8 particles with the Coulomb repulsion 1/r in a periodic 2D cell

8 identical classical particles lie in a periodic cell of area 8, which is a rhombus with cos γ = 1/4. They and their images interact by v(r) = 1/r, in a uniform neutralizing background. Enclose e₀, the least value of the energy per particle e.

Bounds, including those on the frustration, are rounded outwards (lower ones down, upper ones up). Gaps come from the printed bounds.

The edges are 2.874, 2.874, and the wave exp(2πik·x) with indices (n₁ n₂) has k² = q/15.492, where q = 2n₁² + 2n₂² − n₁n₂. Take Ewald's split v = s + w with s = erfc(√π r)/r, and let a hat denote the Fourier transform. Then e = b + ½ Σ s(r) + ½ Σ m ŵ(k). The first sum is over a particle's partners and images, averaged over particles, and the second over k ≠ 0, with m = |Σ exp(2πik·x)|²/64. The constant is b = [−ŝ(0) − w(0)]/2 = −2. Both sums are nonnegative, and a particle's own images give 4.03×10⁻¹³, so e₀ ≥ −2.0000.

A Bravais lattice fits if its reciprocal basis has integer indices with determinant ±8. The best found are:
basis | q | first three r (partners) | ½ Σ s | ½ Σ m ŵ | e, at most
(1 3) (3 1) | 17, 17 | 1.048 (4), 1.136 (2), 1.76 (2) | 0.0203831004 | 0.0203831004 | −1.959233799
(2 2) (1 −3) | 12, 23 | 0.88 (2), 1.218 (4), 1.742 (4) | 0.03483 | 0.03483 | −1.9303
(1 −2) (3 2) | 12, 20 | 0.88 (2), 1.136 (2), 1.437 (4) | 0.03542 | 0.03542 | −1.9291
(1 2) (4 0) | 8, 32 | 0.719 (2), 1.437 (6), 1.76 (4) | 0.1004 | 0.1004 | −1.799
None of 304 numerical descents beats the first.

Following Delsarte and Yudin, move a function g(x) = Σ g_k cos(2πk·x)/8 from the first sum to the second. Both stay nonnegative if g lies below s summed over images and g_k ≥ −ŵ(k), and the bound rises by [g₀ − g(0)]/2. Linear programs find g, and Taylor bounds on boxes prove the inequality. Gaps are relative to the 0.0408 between b and the upper bound. Unused waves have g_k = 0, so their ½ Σ m ŵ is dropped, which is listed for the best trial on the same scale. The relaxed (dual) optimum can give an unused wave an impossible m ≤ −0.002, and the first with k² < 5.5 is named.
q up to | waves | lower bound | gap | dropped | violated | seconds
5 | 8 | −1.9863 | 66% | 50% | m(2 0) = −0.22 | 0.07
8 | 16 | −1.9801 | 51% | 50% | m(2 2) = −0.094 | 0.2
17 | 26 | −1.9701 | 27% | 9.5% | m(3 −2) = −0.094 | 0.1
32 | 58 | −1.95924144 | 0.019% | under 0.1% | – | 0.2 (second of two passes)
50 | 86 | −1.95923558 | 0.0044% | under 0.1% | – | 0.1
75 | 124 | −1.959233843 | 0.00011% | under 0.1% | – | 0.07 (second of two passes)
So −1.959233843 ≤ e₀ ≤ −1.959233799. The smallest gaps also reflect the solver's tolerance, which tightens from row to row.

Some waves of the best certificate, with m averaged over those related by symmetry (uncertified; 0 means zero within the solvers' tolerance):
indices | number | q | k | ŵ | ŵ + g_k | m, relaxed | m, trial
(1 0) | 4 | 2 | 0.359 | 1.02 | 1.01 | 0 | 0
(1 1) | 2 | 3 | 0.440 | 0.614 | 0.599 | 0 | 0
(1 −1) | 2 | 5 | 0.568 | 0.272 | 0.240 | 0 | 0
(2 0) | 4 | 8 | 0.719 | 0.0997 | 0.0600 | 0 | 0
(2 1) | 4 | 8 | 0.719 | 0.0997 | 0.0632 | 0 | 0
(2 −1) | 4 | 12 | 0.880 | 0.0311 | 2.3×10⁻⁵ | 0 | 0
(2 2) | 2 | 12 | 0.880 | 0.0311 | 0.00536 | 0 | 0
(3 1) | 4 | 17 | 1.048 | 0.00825 | 0 | 1 | 1
(3 0) | 4 | 18 | 1.078 | 0.00640 | 1.7×10⁻⁵ | 0 | 0
(2 −2) | 2 | 20 | 1.136 | 0.00387 | 0 | 1 | 1
(3 2) | 4 | 20 | 1.136 | 0.00387 | 9.5×10⁻⁶ | 0 | 0
(3 −1) | 4 | 23 | 1.218 | 0.00185 | 6.3×10⁻⁵ | 0 | 0
(3 3) | 2 | 27 | 1.320 | 0.000709 | 0.0022 | 0 | 0

The infinite triangular crystal has e = −1.960515789. This cell provably frustrates it, by between 0.00128 and 0.00129 per particle.